Weighted clusters for the spin-1/2 ring-exchange model on a modulated face-centred cubic lattice, J = (0.2, 0.5, 1, 0.8), K = 0.2

Spins 1/2 sit on an infinite face-centred cubic lattice with a periodic pattern of couplings. Its 3D cell has four sites (A1 to A4), and A3(0,1,−1) is A3 shifted by (0,1,−1) cells. Each cell's 24 bonds form four symmetry classes:
class 1, J₁ = 0.2: A1–A4, A2–A3(0,1,−1) (making dimers)
class 2, J₂ = 0.5: A1–A2, A1–A2(1,0,0), A1–A2(0,0,1), A1–A2(1,0,1), A1–A3, A1–A3(1,0,0), A1–A3(0,1,0), A1–A3(1,1,0), A2–A4, A2–A4(−1,0,0), A2–A4(0,1,0), A2–A4(−1,1,0), A3–A4, A3–A4(−1,0,0), A3–A4(0,0,1), A3–A4(−1,0,1) (making a connected net)
class 3, J₃ = 1: A1–A4(0,1,0), A1–A4(0,0,1), A2–A3(0,1,0), A2–A3(0,0,−1) (making chains)
class 4, J₄ = 0.8: A1–A4(0,1,1), A2–A3 (making dimers)
H = Σ J Sᵢ·Sⱼ + K Σ R counts each bond once, with K = 0.2 and ħ = 1. Each cell has a term R on the rings A1–A4(0,0,1)–A1(0,0,1)–A4(0,1,1), A1–A4(0,1,0)–A1(0,1,0)–A4(0,1,1), A2–A3–A2(0,0,1)–A3(0,1,0) and A2–A3(0,1,−1)–A2(0,1,0)–A3(0,1,0). It is the cyclic permutation of the four spins plus its inverse. Bound the ground-state energy per site, e.

Bounds are rounded outwards (lower ones down, upper ones up), and a tiny safety margin can shift even round values. Unless stated otherwise, gaps and percentages come from the printed numbers.

Let c₁, c₂, c₃, c₄ be the means of ⟨S·S⟩ over each class and r that of ⟨R⟩ over the rings. Then e = 0.1 c₁ + 2c₂ + c₃ + 0.4 c₄ + 0.2 r. One bond has S·S = −3/4, 1/4 at total spin 0, 1, with levels −0.15, 0.05 in class 1; −0.375, 0.125 in class 2; −0.75, 0.25 in class 3; −0.6, 0.2 in class 4. R lies between −2 and 2. Term by term, e ≥ −(1/2) × 0.15 − 4 × 0.375 − 0.75 − (1/2) × 0.6 − 0.4 = −3.0250.

Any state bounds e from above. These repeat a unit along the given cell vectors, perhaps with commuting or disjoint gates on top, so that interval arithmetic can evaluate them on the infinite lattice.
optimized unit | repeated by | e ≤
four unentangled spins | (1,0,0) (0,1,0) (0,0,1) | −0.375 + 10⁻⁶
one 16-site cluster | (1,1,1) (1,1,−1) (1,−1,1) | −0.4835
one 16-site cluster joined by two 4-site, two 3-site and one 2-site gate | (1,1,−1) (1,0,1) (1,−1,−1) | −0.5128

For Anderson's cluster bound, spread one cell's total couplings, 0.4 for c₁, 8 for c₂, 4 for c₃, 1.6 for c₄ and 0.8 for r, over the matching terms in a cluster, to make an operator W. Averaged over its symmetry copies, ⟨W⟩ = 4e in the ground state, so e ≥ λ/4 for its lowest eigenvalue λ. The weights can be tuned, and other terms added with weights that cancel over equivalent places, since neither changes that average. These are six of 50 clusters tried with tuned weights, each the best trade-off of bound and simplicity in its size range, except IV, picked as a weaker contrast:
I, a triangle with four of its 22 neighbours: A1, A2, A4(0,1,0), A3(0,1,0), A4, A1(0,0,−1), A3
II, a class-2 square with five of its 26 neighbours: A1, A2, A1(−1,0,0), A2(0,0,1), A3, A3(0,1,0), A3(0,0,1), A4(0,0,1), A4(−1,0,1)
III, a triangle with eight of its 22 neighbours: A1, A2, A4, A3, A2(1,0,0), A1(0,0,−1), A4(0,1,0), A3(0,1,0), A3(0,0,−1), A2(0,−1,0), A2(0,0,1)
IV, a class-4 bond with ten of its 18 neighbours: A1, A4(0,1,1), A4, A1(0,1,1), A2(0,0,1), A3(0,1,0), A2(1,0,1), A3(1,1,0), A1(0,1,0), A1(0,0,1), A4(0,1,0), A4(0,0,1)
V, a triangle with ten of its 22 neighbours: A1, A2, A4, A3, A2(1,0,0), A1(0,0,−1), A4(0,1,0), A3(0,1,0), A3(0,0,−1), A2(0,−1,0), A2(0,0,1), A1(0,−1,0), A4(0,0,1)
VI, a tetrahedron with twelve of its 24 neighbours: A1, A2, A3, A4, A1(−1,0,0), A4(−1,0,0), A2(1,0,0), A3(1,0,0), A1(0,−1,0), A1(0,0,−1), A4(0,1,0), A4(0,0,1), A2(0,−1,0), A2(0,0,1), A3(0,1,0), A3(0,0,−1)

The table has certified lower bounds on e, with the number of free weights in brackets. The gap is from a row's best bound to the best trial state's energy, relative to 0.5628, that state's depth below the infinite-temperature energy 0.05.
cluster | sites | bonds by class | equal weights | tuned weights | added pair terms | added four-site terms | gap | seconds
I | 7 | 1+8+3+2 | −1.0918 | −1.0336 (10) | −1.0290 (14) | −1.0251 (47) | 91% | 0.1
II | 9 | 1+14+4+2 | −1.1597 | −0.9739 (9) | −0.9393 (13) | −0.9127 (72) | 71% | 0.6
III | 11 | 3+16+6+2 | −0.9681 | −0.8491 (12) | −0.8239 (18) | −0.8057 (111) | 52% | 7
IV | 12 | 6+16+4+1 | −1.1387 | −0.8817 (3) | −0.8792 (5) | −0.8721 (7) | 64% | 0.9
V | 13 | 3+20+8+3 | −0.9031 | −0.8107 (17) | −0.8078 (30) | not run | 52% | 3
VI | 16 | 4+32+8+4 | −0.9089 | −0.7947 (13) | −0.7909 (22) | not run | 49% | 25
On VI, tuned weights close 29% of the gap from −0.9089 and added pair terms 0.96%. The 11 sites of III beat the 12 of IV by 0.0664.

Number the sites of VI from 1 to 16. Each row's terms share its weight evenly.
for | terms | equal weight | mean in a ground state of that W | tuned weight
c₁ | 1–4 | 0.1 | −0.020 | 0.27
c₁ | 5–6 | 0.1 | −0.256 | 0.04
c₁ | 13–16, 14–15 | 0.2 | 0.041 | 0.09
c₂ | 1–2, 1–3, 2–4, 3–4 | 1 | −0.024 | 2.3
c₂ | 1–7, 1–8, 4–7, 4–8 | 1 | −0.022 | 0.05
c₂ | 1–14, 1–15, 4–13, 4–16 | 1 | −0.018 | 0.9
c₂ | 2–5, 2–6, 3–5, 3–6 | 1 | −0.045 | 1.34
c₂ | 2–10, 2–11, 3–9, 3–12 | 1 | −0.018 | 2.56
c₂ | 5–14, 5–15, 6–13, 6–16 | 1 | −0.373 | 0.06
c₂ | 7–10, 7–11, 8–9, 8–12 | 1 | −0.178 | 0.07
c₂ | 9–13, 10–16, 11–15, 12–14 | 1 | −0.121 | 0.72
c₃ | 1–11, 1–12, 4–9, 4–10 | 2 | −0.309 | 1.16
c₃ | 2–15, 2–16, 3–13, 3–14 | 2 | −0.252 | 2.84
c₄ | 2–3 | 0.4 | −0.329 | 1.11
c₄ | 7–8 | 0.4 | −0.601 | 0.01
c₄ | 9–12, 10–11 | 0.8 | −0.166 | 0.48
r | 9–4–1–12, 10–4–1–11 | 0.4 | −1.468 | 0.22
r | 2–3–14–15, 13–16–2–3 | 0.4 | −1.509 | 0.58
Equal weights let c₂ be −0.373 on 5–14 but −0.018 on the equivalent 2–10. Tuning gives these two terms the weights 0.015 and 0.64, and both means become −0.083 in a mixture of the tuned W's lowest states. For total Sᶻ = 0, 1, 2, 3, 4, W's lowest levels are −3.1788, −3.1782, −3.1722, −3.1521, −2.9714, and no other sector goes below the least of them. With these rounded weights, interval Cholesky factorization proves W ≥ −3.1789, so e ≥ −0.7948. The table's −0.7947 comes from a separate certificate, with the weights tuned to seven decimals.

That optimum still tells apart operators that the lattice makes equivalent. Added terms equalize the sets (a) and (b) in turn, each the best of up to four tried, using three of the nine further free weights.
set | added terms | mean just before its turn | weight
(a) | S·S on 2–9, 2–12, 3–10, 3–11 | 0.048 | −0.05
(a) | S·S on 7–9, 7–12, 8–10, 8–11 | 0.028 | −0.244
(a) | S·S on 9–14, 10–15, 11–16, 12–13 | 0.082 | 0.294
(b) | S·S on 9–10, 11–12 | −0.034 | 0.132
(b) | S·S on 13–14, 15–16 | −0.081 | −0.132
The 18 earlier weights are now 0.323, 0.06, 0.017, 2.162, 0.091, 0.876, 1.38, 2.646, 0.071, −0.094, 0.868, 1.233, 2.767, 1.001, 0.004, 0.595, 0.203, 0.597. With this rounding, W ≥ −3.1671, so e ≥ −0.7918, a gain of 0.003. With unrounded weights, the two steps bring 74% and 26% of the gain. The table's −0.7909 comes from a separate certificate, with all 22 free weights tuned to seven decimals.

The best lower bound is the table's entry for VI with added pair terms, whose certificate isn't printed. So −0.7909 ≤ e ≤ −0.5128, which is 0.1378 to 0.4159 below the unentangled state's −0.375. Diagonalizing 16 sites with periods (1,1,1) (1,1,−1) (1,−1,1) gives an uncertified −0.6242.
uncertified mean | optimum of cluster VI | best trial state | difference × coefficient in e
c₁ | −0.1638 | −0.1460 | 0.0018
c₂ | −0.0884 | −0.0165 | 0.1438
c₃ | −0.2297 | −0.3295 | −0.0998
c₄ | −0.2423 | −0.3000 | −0.0231
r | −1.3556 | −0.0793 | 0.2553
The last column adds up to 0.2780, which differs from cluster VI's gap of 0.2781 owing to rounding.

Retuning cluster V, without added terms, at other values of K gives these bounds, beside some of its uncertified means:
K | e ≥ | r
−0.4 | −1.1453 | 1.48
−0.2 | −0.8592 | 1.35
0 | −0.6522 | 0.43
0.4 | −1.1179 | −1.70
0.6 | −1.4750 | −1.86
1 | −2.2510 | −1.97
Used as a trial state at another K, the original ground state has energy e + (r)(K − 0.2), which can't be below that row's bound. Since e ≤ −0.5128, K = 0 gives r ≤ (−0.6522 + 0.5128)/(−0.2) ≤ 0.697.